A ferromagnet with one antiferromagnetic bond on a ring of seven sites

For spins ½, Dᵢⱼ = 1/4 − Sᵢ·Sⱼ projects a pair on its singlet. Up to which K is the polarized state, of energy 0, a ground state?
  (a) H = D₁₂ + 3D₂₃ + D₃₄ + D₄₅ + D₅₆ + D₆₇ − K·D₁₇
  (b) H = 3D₁₇ + 3D₂₃ + D₃₄ + D₄₅ + 3D₅₆ + D₆₇ − K·D₁₂
  (c) H = D₁₂ + 4D₁₇ + 4D₂₃ + 4D₃₄ + 4D₅₆ + D₆₇ − K·D₄₅

Bounds are rounded outwards (lower ones down, upper ones up).

(a) By the octopus inequality of Caputo, Liggett and Richthammer, a star of positive couplings obeys Σᵢ JᵢDₖᵢ ≥ Σ JᵢJⱼDᵢⱼ/ΣJ, summed over the pairs of its ends, just as a star of conductances equals a mesh. Remove sites 2, 3, 4, 5 and 6 in turn:
  D₁₂ + 3D₂₃ ≥ (3/4)D₁₃
  (3/4)D₁₃ + D₃₄ ≥ (3/7)D₁₄
  (3/7)D₁₄ + D₄₅ ≥ (3/10)D₁₅
  (3/10)D₁₅ + D₅₆ ≥ (3/13)D₁₆
  (3/13)D₁₆ + D₆₇ ≥ (3/16)D₁₇
So H ≥ (3/16 − K)D₁₇, whatever the number of flipped spins.

One flipped spin with amplitudes cᵢ has 2⟨ψ|Dᵢⱼ|ψ⟩ = (cᵢ − cⱼ)². Take the network's voltages, in reverse order: c₁ = 16, c₇ = 0,
  c₆ = (13c₇ + 3c₁)/16 = 3
  c₅ = (10c₆ + 3c₁)/13 = 6
  c₄ = (7c₅ + 3c₁)/10 = 9
  c₃ = (4c₄ + 3c₁)/7 = 12
  c₂ = (c₁ + 3c₃)/4 = 13
Then 2⟨ψ|H|ψ⟩ = 3² + 3·1² + 3² + 3² + 3² + 3² − 16²K = 48 − 256K. The threshold is exactly K = 3/16 = 0.1875.

Subtracting the mean of c leaves this unchanged, and makes the squared norm 695 − 59²/7 = 1384/7. At K = 1, then, the ground-state energy is at least 3/16 − 1 = −13/16 = −0.8125 and at most (48 − 256)/(2·(1384/7)) = −91/173 ≤ −0.5260. Numerically (uncertified) it is −0.653.

(b) Remove sites 3, 4, 5, 6 and 7 in turn:
  3D₂₃ + D₃₄ ≥ (3/4)D₂₄
  (3/4)D₂₄ + D₄₅ ≥ (3/7)D₂₅
  (3/7)D₂₅ + 3D₅₆ ≥ (3/8)D₂₆
  (3/8)D₂₆ + D₆₇ ≥ (3/11)D₂₇
  3D₁₇ + (3/11)D₂₇ ≥ (1/4)D₁₂
So H ≥ (1/4 − K)D₁₂.

The voltages are c₁ = 12, c₂ = 0,
  c₇ = (11c₁ + c₂)/12 = 11
  c₆ = (8c₇ + 3c₂)/11 = 8
  c₅ = (7c₆ + c₂)/8 = 7
  c₄ = (4c₅ + 3c₂)/7 = 4
  c₃ = (3c₂ + c₄)/4 = 1
Then 2⟨ψ|H|ψ⟩ = 3·1² + 3·1² + 3² + 3² + 3·1² + 3² − 12²K = 36 − 144K. The threshold is exactly K = 1/4 = 0.25.

The squared norm becomes 395 − 43²/7 = 916/7. At K = 1, then, the ground-state energy is at least 1/4 − 1 = −3/4 = −0.75 and at most (36 − 144)/(2·(916/7)) = −189/458 ≤ −0.4126. Numerically it is −0.468.

(c) Remove sites 1, 2, 3, 6 and 7 in turn:
  D₁₂ + 4D₁₇ ≥ (4/5)D₂₇
  4D₂₃ + (4/5)D₂₇ ≥ (2/3)D₃₇
  4D₃₄ + (2/3)D₃₇ ≥ (4/7)D₄₇
  4D₅₆ + D₆₇ ≥ (4/5)D₅₇
  (4/7)D₄₇ + (4/5)D₅₇ ≥ (1/3)D₄₅
So H ≥ (1/3 − K)D₄₅.

The voltages are c₄ = 12, c₅ = 0,
  c₇ = (5c₄ + 7c₅)/12 = 5
  c₆ = (4c₅ + c₇)/5 = 1
  c₃ = (6c₄ + c₇)/7 = 11
  c₂ = (5c₃ + c₇)/6 = 10
  c₁ = (c₂ + 4c₇)/5 = 6
Then 2⟨ψ|H|ψ⟩ = 4² + 4·1² + 4·1² + 4·1² + 4·1² + 4² − 12²K = 48 − 144K. The threshold is exactly K = 1/3 ≈ 0.3333.

The squared norm becomes 427 − 45²/7 = 964/7. At K = 1, then, the ground-state energy is at least 1/3 − 1 = −2/3 ≥ −0.6667 and at most (48 − 144)/(2·(964/7)) = −84/241 ≤ −0.3485. Numerically it is −0.385.